Bounds on the inversion barrier of PH₂Cl

PH₂Cl has the mirror plane yz, with z pointing from P to Cl and the PH₂ bisector tilted by ω from −z towards +y. The geometries, and the symmetries whose lowest states are wanted, are (each labelled in its own group):
ω | P–H | P–Cl | ∠HPH | state | configuration
0° | 1.39 Å | 2.04 Å | 125° | ¹A₁ in C₂v | 7a₁² 8a₁² 3b₁² 9a₁² 3b₂² 4b₁² 4b₂²
20° | 1.40 Å | 2.04 Å | 118° | ¹A′ in Cs | 9a′² 10a′² 3a″² 11a′² 12a′² 4a″² 13a′²
80° | 1.43 Å | 2.10 Å | 92° | ¹A′ in Cs | 9a′² 10a′² 3a″² 11a′² 12a′² 4a″² 13a′²

At each geometry Ĥ is the Coulomb Hamiltonian of 14 electrons (20 more are frozen) in 10 orbitals: the highest occupied orbitals of restricted Hartree–Fock in cc-pVTZ, and the virtual combinations that complete the STO-3G space by largest overlap. Its rounded integrals define a finite-basis problem, not the continuum one. Bound the energy differences, in mEh, from k Lanczos steps on each Hartree–Fock (HF) determinant. Bounds are rounded outwards. Widths are taken from the printed bounds; other table entries, intermediate steps and diagnostics use unrounded values.

As exceptions, Ritz differences, bounds on differences and percentages based on them come from bounds that are already rounded. The percentage after “at least” is rounded down.

Count each spectrum from its own HF energy (−801.449 Eh at 80°), so that the first Lanczos element is a₁ = 0. Later diagonal elements are a_k, and off-diagonal ones b_k. β is the second level rounded down, proved by an untimed Cholesky factorization of the whole matrix with its lowest state lifted. Percentages are the largest uncertified weights of excitations.
ω | HF energy | states | second level | β | largest part of b₁² | b₁ | a₂ | b₂
0° | 78.11169 | 1338 | 79% 4b₂² → 10a₁² | 356 | 13% 8a₁ 3b₁ → 10a₁ 5b₁ | 246.14 | 1455.99 | 495.37
20° | 67.75813 | 2528 | 94% 13a′ → 14a′ | 154 | 11% 10a′ 3a″ → 14a′ 5a″ | 248.38 | 1436.58 | 497.60
80° | 0 | 2528 | 89% 13a′ → 14a′ | 263 | 8.1% 3a″² → 5a″² | 248.57 | 1400.53 | 486.51

The lowest Ritz value U is an upper bound, and Temple's U − σ²/(β − U) a lower one. Lehmann's, the best from the same moments, is the lowest level after adding the diagonal element that makes β an eigenvalue. Take k = 2. At 80°, U = 1400.53/2 − √(1400.53²/4 + 248.57²) ≈ −42.81, with the residual σ = 486.51×42.81/√(248.57² + 42.81²) = 82.57, so Temple gives −42.81 − 82.57²/305.81 ≈ −65.2. Lehmann's extra element is 263 + 486.51²/(1400.53 − 263 + 248.57²/263) = 435.5, which gives −62.6. At 0°, U = 1455.99/2 − √(1455.99²/4 + 246.14²) ≈ −40.49, with the residual σ = 495.37×40.49/√(246.14² + 40.49²) = 80.41, so Temple gives −40.49 − 80.41²/396.49 ≈ −56.8. Lehmann's extra element is 356 + 495.37²/(1455.99 − 356 + 246.14²/356) = 549.2, which gives −54.9.

To enclose the difference between 0° and 80° (uncertified, 80.36), start from that of the HF energies, add a bound on the first one's correlation energy, and subtract the opposite bound on the second's. The correlation energies shown use Lehmann's bound:
k | ms | correlation, 80° | correlation, 0° | Ritz difference (no bound) | Temple | Lehmann | width/difference
1 | 6 | [−235.0, 0] | [−170.2, 0] | 78.1 | [−92.1, 313.2] | [−92.1, 313.2] | 5.0
2 | 11 | [−62.6, −42.8] | [−54.9, −40.4] | 80.5 | [64.1, 103.0] | [66.0, 100.4] | 0.43
3 | 16 | [−49.4, −46.1] | [−46.5, −43.7] | 80.51 | [76.9, 84.7] | [77.7, 83.9] | 0.077
4 | 21 | [−47.53, −46.74] | [−45.14, −44.41] | 80.44 | [79.30, 81.57] | [79.71, 81.24] | 0.019
6 | 29 | [−47.06, −46.94] | [−44.774, −44.675] | 80.38 | [80.156, 80.597] | [80.277, 80.497] | 0.0027

Against the uncertified −46.979 and −44.733, the printed upper bounds at k = 4 are off by 0.239 and 0.323, which cancel to 0.084 in their difference. In the enclosure they add, along with Lehmann's 0.551 and 0.407, to 1.52 before its own rounding. The first row to prove that 0° lies above 80° is k = 2. Correlation within this space raises the difference by at least 2.7%.

ω | largest weights (uncertified) | correlation, k = 6 | above 80° | kJ/mol | CCSD(T), kJ/mol
0° | 96% RHF | [−44.774, −44.675] | [80.277, 80.497] | [210.76, 211.35] | 187.3
20° | 96% RHF | [−46.38, −46.11] | [68.31, 68.71] | [179.3, 180.4] | 165.2
80° | 96% RHF | [−47.06, −46.94] | 0 | 0 | 0

No other symmetry of the same spin in this space falls below these bounds. So in this model any path from 80° through the 0° geometry climbs at least 210.76 kJ/mol; other paths are not bounded. The last column, uncertified, correlates the valence electrons in all of cc-pVTZ. It puts 0° 11% below the middle of its interval, an effect of the small space that the bounds do not cover.